Gap at charge neutrality of a Dirac cone in a rectangular superlattice with plane group p2mm

In the infinite plane, H = σ·p + U + mσz with p = −i∇ and

U = 0
m = 0.1 + 0.3 C₁ − 0.3 C₂
C₁ = cos y
C₂ = cos x cos y

The coordinates are the phases of the reciprocal basis vectors b₁ and b₂, the second anticlockwise of the first, and energies are in units of ħ|b₁| times the cone's velocity. Reciprocal vectors G = (h, j) have integer entries, and |G|² = h² + 0.5j². Number the bands in order as …, −1, 1, …, continuing from the bare cones. Bound Δ = min E₁(k) − max E₋₁(k).

Bounds, including those on ‖W‖ and |k| below, are rounded outwards (lower ones down, upper ones up). Percentages and bounds on Δ come from the printed numbers.

Term-by-term estimates bound the two entries of W = U + mσz: −0.5 ≤ 0.1 + 0.3 C₁ − 0.3 C₂ ≤ 0.7 and −0.7 ≤ −0.1 − 0.3 C₁ + 0.3 C₂ ≤ 0.5. So ‖W‖ ≤ 0.7.

H has no lowest level, so a truncated matrix A gives no bound by itself. In the window |E| < 0.57, and for |k| ≤ 0.613, an omitted wave keeps a margin d = |G| − 0.613 − 0.7 − 0.57. If every d is positive, the omitted block of H − E has an inverse between ±1/d, even while W is being switched on. So by the Schur complement, with N states kept, bands −1 and 1 lie between levels N/2 and N/2 + 1 of A − R and the same levels of A + R, where R = Σ W|p⟩⟨p|W/d over the omitted states. A bound counts only if it falls inside the window. Where a coarse search puts the edges:

states | least d | E₋₁ at Γ, in A | certified | E₁ at Γ, in A | certified
22 | (√3 − 0.613) − 1.27 ≈ −0.15 | −0.0825 | no bound | 0.0825 | no bound
46 | (√5.5 − 0.613) − 1.27 ≈ 0.46 | −0.08288 | [−0.08310, −0.08266] | 0.08288 | [0.08266, 0.08310]
94 | (√11 − 0.613) − 1.27 ≈ 1.43 | −0.08287 | [−0.08288, −0.08287] | 0.08287 | [0.08287, 0.08288]

In A, E₋₁ is too high with 22 states, and E₁ is too low with 22 states. The lattice's symmetries, with the spin turned to match and time reversed for each reflection, leave 1/4 of the zone, a quadrilateral with corners Γ = (0, 0), Y = (0, 1/2), X = (1/2, 0) and S = (1/2, 1/2).

k | bare cones | E₋₁ | E₁
Γ | 0, 0 | [−0.083, −0.082] | [0.082, 0.083]
Y | −0.35, 0.35 | [−0.235, −0.234] | [0.234, 0.235]
X | −0.50, 0.50 | [−0.483, −0.482] | [0.482, 0.483]
S | −0.61, 0.61 | [−0.495, −0.494] | [0.494, 0.495]

A is affine in k. On a triangle, the top Ritz value of A + R in the centre's states up to band −1 is convex, and so greatest at a corner. Six triangles give E₋₁ ≤ −0.035:

corners | top Ritz value there
Γ, (0, 1/4), (1/4, 1/4) | −0.042, −0.135, −0.266
Γ, (1/4, 0), (1/4, 1/4) | −0.035, −0.246, −0.280
(0, 1/4), Y, (1/4, 1/4) | −0.150, −0.215, −0.242
(1/4, 0), X, (1/4, 1/4) | −0.254, −0.476, −0.272
(1/4, 1/4), Y, S | −0.285, −0.158, −0.473
(1/4, 1/4), X, S | −0.288, −0.453, −0.473

For E₁, add to A − R a large multiple of the projector on the centre's states up to band −1. By its rank, the least eigenvalue is still at most the level that bounds E₁. That is concave, and so least at a corner. Six triangles give E₁ ≥ 0.035:

corners | least eigenvalue there
Γ, (0, 1/4), (1/4, 1/4) | 0.042, 0.135, 0.266
Γ, (1/4, 0), (1/4, 1/4) | 0.035, 0.246, 0.279
(0, 1/4), Y, (1/4, 1/4) | 0.150, 0.215, 0.242
(1/4, 0), X, (1/4, 1/4) | 0.254, 0.476, 0.272
(1/4, 1/4), Y, S | 0.285, 0.157, 0.473
(1/4, 1/4), X, S | 0.288, 0.453, 0.473

Conversely, E₋₁ ≥ −0.0828742 at Γ and E₁ ≤ 0.0828742 there too, so Δ ≤ 0.1657484. The slack is the distance to that, as a share of its size. Now bisect the worst cell repeatedly, each half keeping its parent's bound if that is better.

triangles | max E₋₁ ≤ | min E₁ ≥ | Δ ≥ | slack | time
6 + 6 | −0.035 | 0.035 | 0.070 | 58% | 0.2 s
24 + 24 | −0.08250 | 0.08250 | 0.16500 | 0.45% | 0.9 s
100 + 100 | −0.0828738 | 0.0828738 | 0.1657476 | 0.00048% | 4.0 s

So 0.1657476 ≤ Δ ≤ 0.1657484. Discarding the cells whose bounds rule them out puts the maximum within 0.0007 of Γ and the minimum within 0.0007 of Γ, up to symmetry.